Two bosons on a ring with a sideways force

Two bosons (ħ = m = 1) move in the continuum on a ring of circumference 4, with −2 ≤ x ≤ 2, in the potential v(x) = −cos(πx/2). They have the Rydberg-dressed repulsion w(r) = 0.5/[1 + r⁶] along the chord r = (4/π)|sin(πΔx/4)|. E is the lowest level without flux. What does a flux Φ of half a quantum do?

Bounds, including those on w and one-particle levels, are rounded outwards (lower ones down, upper ones up). Gaps come from the printed numbers.

The lowest one-particle levels are:
Φ | orbital | free wavenumber | energy to first order in v | certified at least
0 | 1 | 0 | 0 + 0 | −0.330
0 | 2, 3 | ±(1/2)π | 1.234 + 0 ± 0 | 1.166, 1.494
½ | 1, 2 | ±(1/4)π | 0.308 + 0 ± 0.500 | −0.275, 0.686
Dropping w gives E ≥ −2 × 0.330 = −0.660, and w ≥ w(4/π) ≥ 0.095 raises that to −0.565.

A preliminary trial state gives E ≤ −0.28. Bazley's inequality w ≥ P[P(w + c)⁻¹P]⁻¹P − c holds for any projection P and shift c > 0. If P keeps the orbital products with energy under the cutoff −0.28 + c, all others stay at or above −0.28, and a finite matrix gives the bound. For the orbitals (1,1) alone, ⟨w⟩ ≈ 0.384 would become 1/0.7312 − 1 ≈ 0.368 at c = 1. The cutoff 0.72 keeps one state and gives −0.293. The final trial state's main configurations in the first eight orbitals have these uncertified weights.
orbitals | energy | in that matrix's lowest state | in the final trial state
(1,1) | −2 × 0.330 = −0.660 | 1.0000 | 0.9960
(1,3) | −0.330 + 1.494 = 1.164 | left out | 0.0026
(2,2) | 2 × 1.166 = 2.332 | left out | 0.0011
(3,3) | 2 × 1.494 = 2.988 | left out | 0.0002
all others | – | under 0.0005 | 0.0001

Rayleigh–Ritz gives upper bounds, and gaps are relative to w's effect, 0.376.
c | cutoff | states | lower | upper | gap | time
1 | 0.72 | 1 | −0.293 | −0.275 | 4.8% | 20 ms
2 | 1.72 | 3 | −0.2858 | −0.2797 | 1.6% | 20 ms
10 | 9.72 | 12 | −0.283954 | −0.283890 | 0.017% | 30 ms
30 | 29.72 | 38 | −0.2839274 | −0.2839252 | 0.00059% | 30 ms
So −0.2839274 ≤ E ≤ −0.2839252. The trial state has ⟨w⟩ ≈ 0.367 and largest natural occupations 1.997, 0.002, 0.001, under 0.001.

The same method encloses the other state.
state | bound without w | main orbitals and weight | lower | upper | minus E
lowest level at Φ = ½ | −0.550 | (1,1), over 99% | −0.1451350 | −0.1451314 | [0.1387902, 0.1387960]
The flux raises the ground state by between 0.1387902 and 0.1387960.

Other repulsions give:
w | ground state at Φ = 0 | at Φ = ½ | shift
0.05/[1 + r⁶] | [−0.62134, −0.62133] | [−0.50790, −0.50789] | [0.11343, 0.11345]
0.125/[1 + r⁶] | [−0.56412, −0.56411] | [−0.44679, −0.44678] | [0.11732, 0.11734]
0.25/[1 + r⁶] | [−0.46961, −0.46960] | [−0.34549, −0.34548] | [0.12411, 0.12413]
0.75/[1 + r⁶] | [−0.10303, −0.10302] | [0.05196, 0.05198] | [0.15498, 0.15501]